A lower bound from overlapping impurity models for a pentagonal prism in the Hubbard model

The 10 sites have one orbital each, and the 15 bonds are 1–2–3–4–5, 6–7–8–9–10, 1–5, 1–6, 2–7, 3–8, 4–9, 5–10 and 6–10. The Hamiltonian is H = −t Σ hᵢⱼ + U Σ nᵢ↑nᵢ↓, where hᵢⱼ = Σσ (c†ᵢσ cⱼσ + h.c.) hops along a bond. Here t = 1 and U = 6, so energies are in units of t.

We bound E₀, the lowest energy of this finite lattice model with 11 electrons, by writing H as small impurity models plus free electrons.

Bounds are rounded outwards (lower ones down, upper ones up). Gaps and their percentages come from the printed numbers.

The one-electron levels are −3, −1.618 (twice), −1, 0.382 (twice), 0.618 (twice) and 2.618 (twice), so 11 free electrons leave an open shell, with three in the two orbitals at 0.382. The best determinant found gives 0.627 and a Lanczos vector of spin 1/2 over 52,920 determinants gives E₀ ≤ −0.739. The difference, 1.366, serves as the correlation energy.

Let P be the spin-summed density matrix of free electrons at a temperature τ. For τ = 1, the best of seven tried for single sites, the chemical potential is 0.32 and the occupations, each rounded from its full value, are 1.93, 1.75 (×2), 1.58, 0.97 (×2), 0.85 (×2) and 0.18 (×2). In P, site i is tied to just one other orbital, its bath fᵢ ∝ Σ Pᵢⱼcⱼ over j ≠ i. Since 6n↑n↓ = 3(n − 1)² + 3(n − 1), we take from H, for each site, the two-orbital piece 3(nᵢ − 1)² − vΣσ(c†ᵢσfᵢσ + h.c.) + a(nᵢ − 1) + b(Σσ f†ᵢσfᵢσ − 1), with fᵢ normalized. What remains has no interaction, and the lowest energies of all the parts add up to a lower bound, although the fᵢ overlap. A piece's lowest energy is taken over all electron numbers. Below, fᵢ is row i of 100P, rounded and without its smallest entries, for the first of the equivalent sites; v, a and b are tuned; and the slack is the piece's mean in the symmetry-averaged trial state less its bound.

sites | fᵢ ∝ | v | a | b | energy ≥ | slack
1, 2, 3, 4, 5, 6, 7, 8, 9, 10 | 35c₂ + 35c₅ + 33c₆ − 5c₈ − 5c₉ − 2c₃ − 2c₄ − 2c₇ − 2c₁₀ | 0.62 | −1.57 | −0.31 | −0.5084 | 0.231

The 10 pieces add up to at least −5.084. H's one-body matrix less theirs has eigenvalues e = 0.947, 1.649 (twice), 1.662 (twice), 1.730 (twice), 1.731 and 3.021 (twice), and the remainder is Σ e(n − 1) over those orbitals, plus (U/2)(11 − 10) = 3. With 11 electrons Σ e(n − 1) is at least −1.935, so E₀ ≥ 3 − 1.935 − 5.084 = −4.019. The 10 pieces' slacks add up to 2.310, which is 70% of the 3.28 between this and the upper bound.

With P unrounded, τ sets how far the baths reach. A piece can also be a bond with its baths (orthogonalized to it and each other), any one-body terms and tuned shares of U. Each bound is found and verified in about 0.03 s for sites and 0.2 s for bonds, and gaps are shares of the correlation energy.

τ | neighbours' share of Σ Pᵢⱼ², i ≠ j | E₀ ≥ from 10 sites | gap | E₀ ≥ from 15 bonds | gap
0.1 | 94% | −5.680 | 362% | −2.600 | 136%
0.2 | 94% | −4.827 | 299% | −2.740 | 146%
0.3 | 93% | −4.480 | 274% | −2.784 | 150%
0.5 | 95% | −4.131 | 248% | −2.704 | 144%
0.7 | 96% | −4.037 | 241% | −2.584 | 135%
1 | 98% | −3.966 | 236% | −2.462 | 126%
2 | 99.6% | −3.968 | 236% | −2.479 | 127%

At τ = 1, the 30 connected triples with their baths (up to six orbitals, 7.0 s) give E₀ ≥ −1.985, a gap of 91%. Without baths, the bounds and gaps are −7.327 (482%) for sites, −5.860 (375%) for bonds, −4.698 (290%) for triples and −3.367 (192%) for connected sets of four. At best, −1.985 ≤ E₀ ≤ −0.739. At other U, the best of those temperatures give:

U | best determinant | E₀ ≤ | τ | E₀ ≥ from sites | gap | τ | E₀ ≥ from bonds | gap
0.5 | −11.8280 | −11.8759 | 0.1 | −12.3044 | 895% | 0.1 | −12.0806 | 427%
1 | −10.335 | −10.520 | 0.2 | −11.298 | 421% | 0.3 | −10.972 | 244%
2 | −7.516 | −8.071 | 0.3 | −9.517 | 261% | 0.3 | −8.977 | 163%
4 | −2.869 | −4.022 | 0.5 | −6.601 | 224% | 1 | −5.502 | 128%
8 | 3.502 | 2.098 | 2 | −1.409 | 250% | 2 | 0.222 | 134%